Lowest level of a polyomino of 13 squares with repulsive, free and hard walls

· · A B ·
· · C D E
· F G H I
J K L M ·

In the union of these 13 unit squares, a particle has the energy ∫|∇ψ|² + ∮αψ², so that ∂ψ/∂n + αψ = 0 on the boundary. Here α = ∞ (hard, ψ = 0) along the top of F and the bottom of I; α = 0 (free, or Neumann) along the top of AB and the top of E; and α = 5 on every other wall. Bound the lowest eigenvalue λ, in the continuum. How does λ respond to a change of one wall?

Bounds are rounded outwards (lower ones down, upper ones up). Gaps come from the printed bounds.

Along a straight run of squares, the energy per unit probability is at least the lowest level of an interval with the same length and end coefficients.

direction | runs | length | α at the ends | level ≥
along x | AB | 2 | 5, 5 | 1.726
along x | CDE | 3 | 5, 5 | 0.856
along x | FGHI, JKLM | 4 | 5, 5 | 0.510
along y | ACGL, BDHM | 4 | 0, 5 | 0.139
along y | EI | 2 | 0, ∞ | 0.616
along y | FK | 2 | 5, ∞ | 2.048
along y | J | 1 | 5, 5 | 5.218

No square's two runs are cheaper than G's, so slicing gives λ ≥ 0.649.

From above, try a piecewise bilinear ψ with these corner values:

 ·  ·  5 20  3  ·
 ·  ·  5 20 11  4
 ·  0  0 18 16  2
 0  1  8 12  0  0
 0  1  2  2  1  ·

Summed over A to M, ∫|∇ψ|² = (1350 + 1174 + 1716 + 244 + 724 + 244 + 928 + 1120 + 976 + 6 + 186 + 424 + 496)/6 = 1598 and ∫ψ² = (6300 + 7132 + 5016 + 9616 + 2800 + 292 + 3664 + 5296 + 1168 + 12 + 408 + 1504 + 724)/36 = 3661/3. The integral of ψ² is 325/3 where α = 5. So λ ≤ 917/523 ≤ 1.754.

Hersch's method gives each shared edge its own number p, and adds p∫ψ² over that edge to the energy on one side and −p∫ψ² on the other, which changes nothing in total. Each square then separates into intervals with these Robin coefficients at their ends (α at walls), and λ is at least the lowest square's level. The table gives each interval's two coefficients and its ground state, with rounded constants and coordinates measured within the square, and adds up the exact levels, each rounded down.

square | x ends: ground state | y ends: ground state | level ≥
A | (5, −0.18): sin(1.19x + 0.23) | (−0.1, 0): cosh(0.322(1−y)) | 1.409 − 0.104 = 1.305
B | (0.18, 5): sin(1.42(1−x) + 0.28) | (−0.58, 0): cosh(0.843(1−y)) | 2.016 − 0.712 = 1.304
C | (5, −0.21): sin(1.16x + 0.23) | (−0.13, 0.1): cosh(0.208(1−y) + 0.52) | 1.353 − 0.044 = 1.309
D | (0.21, 0.38): cos(0.746x − 0.27) | (0.25, 0.58): cos(0.869y − 0.28) | 0.556 + 0.754 = 1.310
E | (−0.38, 5): sin(1.01(1−x) + 0.20) | (0.33, 0): cos(0.545(1−y)) | 1.023 + 0.296 = 1.319
F | (5, −1.41): sinh(1.29x + 0.26) | (0.27, ∞): sin(1.73(1−y)) | −1.662 + 2.978 = 1.316
G | (1.41, −0.15): sin(0.853x + 0.54) | (0.51, 0.13): cos(0.760y − 0.59) | 0.727 + 0.577 = 1.304
H | (0.15, 1): cos(0.960x − 0.15) | (0.97, −0.25): sin(0.619y + 0.57) | 0.922 + 0.383 = 1.305
I | (−1, 5): sinh(0.660(1−x) + 0.13) | (∞, −0.33): sin(1.33y) | −0.436 + 1.761 = 1.325
J | (5, −2.01): sinh(1.98x + 0.42) | (5, 5): sin(2.28y + 0.43) | −3.908 + 5.218 = 1.310
K | (2.01, −0.63): sin(0.279x + 0.14) | (5, −0.27): sin(1.11y + 0.22) | 0.077 + 1.240 = 1.317
L | (0.63, 0.04): cos(0.751x − 0.70) | (5, −0.51): sin(0.868y + 0.17) | 0.564 + 0.752 = 1.316
M | (−0.04, 5): sin(1.29(1−x) + 0.25) | (5, −0.97): sinh(0.595y + 0.12) | 1.658 − 0.355 = 1.303

Hence λ ≥ 1.303, set by M. Subdividing tightens this. Each row below uses the optimal p on its grid for the lower bound, and Rayleigh–Ritz with piecewise biquadratic functions for the upper one. Graded parts grow as 1:3:5:… from both ends.

parts per side | numbers p | functions | lower | upper | gap/upper | time
1 | 17 | 65 | 1.309 | 1.464 | 11% | 10 ms
2 equal | 86 | 235 | 1.353 | 1.440 | 6.0% | 20 ms
4 graded | 380 | 887 | 1.385 | 1.421 | 2.5% | 40 ms
8 graded | 1592 | 3439 | 1.401 | 1.415 | 0.99% | 0.1 s
16 graded | 6512 | 13535 | 1.4075 | 1.4129 | 0.38% | 0.7 s

With a single wall changed, the same two methods give these enclosures of λ, for seven of the twelve walls.

wall | α | lower | upper
top of AB | 0 → ∞ | 1.593 | 1.605
top of F | ∞ → 0 | 1.310 | 1.315
bottom of I | ∞ → 0 | 1.282 | 1.287
top of E | 0 → ∞ | 1.560 | 1.576
left of AC | 5 → 0 | 0.727 | 0.739
right of B | 5 → 0 | 0.9019 | 0.9046
right of EI | 5 → 0 | 1.021 | 1.028